The Neumann gap of a nonomino

· · A ·
B C D ·
E F G H
I · · ·

With ∂ψ/∂n = 0 on the boundary of these 9 unit squares, the continuum −∇² has λ₁ = 0. Bound λ₂. Where is its eigenfunction steepest?

Bounds are rounded outwards (lower ones down, upper ones up). Widths come from the printed bounds.

Let m be the mean of ψ on a square. Over adjacent pairs, Σ(m − m′)² ≤ ∫|∇ψ|², and the variance within the squares is at most ∫|∇ψ|²/π². Adding the variances between and within them gives 1/λ₂ ≤ 1/a + 1/π², where a is the gap of the squares' graph Laplacian.

Dropping BE and DG leaves a tree. Join every pair of squares by its path. By Cauchy–Schwarz, 9/a is at most the largest total length of the paths through one link.

link | smaller side | sizes | each side's summed distances to it | total length
CF | ABCD | 4, 5 | 4, 6 | 4×5 + 5×4 + 4×6 = 64
CD | AD | 2, 7 | 1, 12 | 2×7 + 7×1 + 2×12 = 45
EF | EI | 2, 7 | 1, 11 | 2×7 + 7×1 + 2×11 = 43
FG | GH | 2, 7 | 1, 11 | 2×7 + 7×1 + 2×11 = 43
AD | A | 1, 8 | 0, 19 | 8 + 19 = 27
EI | I | 1, 8 | 0, 18 | 8 + 18 = 26
GH | H | 1, 8 | 0, 18 | 8 + 18 = 26
BC | B | 1, 8 | 0, 14 | 8 + 14 = 22

So a ≥ 9/64 and λ₂ ≥ 0.138. The full Laplacian has the diagonal (1, 2, 3, 3, 3, 3, 3, 1, 1). With 0.425 taken off it, the pivots are 0.575, 1.58, 1.94, 0.320, 1.40, −1.23, 11.5, 0.488, 0.0010. Only F's is negative, so a > 0.425 and λ₂ ≥ 0.407. From above, try a bilinear ψ with these corner values:

  ·   · −14 −13   ·
 10   5  −8 −12   ·
 13   7  −4 −13 −19
 19  14  −3 −14 −18
 22  23   ·   ·   ·

Summed from A to I, ∫|∇ψ|² = (112 + 220 + 922 + 292 + 436 + 1308 + 604 + 154 + 276)/6 = 2162/3, ∫ψ² = (5020 + 2866 + 460 + 3220 + 6538 + 1086 + 2902 + 9292 + 13818)/36 = 22601/18 and ∫ψ = −1/2. Without its mean, ψ gives λ₂ ≤ 0.574. On triangles of diameter h, Crouzeix–Raviart elements with Liu's correction, and conforming linear ones, give these lower and upper bounds:

h | edges | lower | upper | width/upper | time
1 | 62 | 0.466 | 0.572 | 19% | 6 ms
1/2 | 232 | 0.493 | 0.533 | 7.5% | 10 ms
1/4 | 896 | 0.504 | 0.520 | 3.1% | 20 ms
1/8 | 3520 | 0.5087 | 0.5143 | 1.1% | 0.1 s (also bounding λ₃ to λ₆)

As the last mesh also gives λ₃ ≥ 0.850, the level is simple. An accurate trial state spends these percentages of its kinetic energy in each square, uncertified:

 ·  ·  3  ·
 5 20  9  ·
13 26 14  3
 7  ·  ·  ·

C, F and G take 60% of it, on 33% of the area.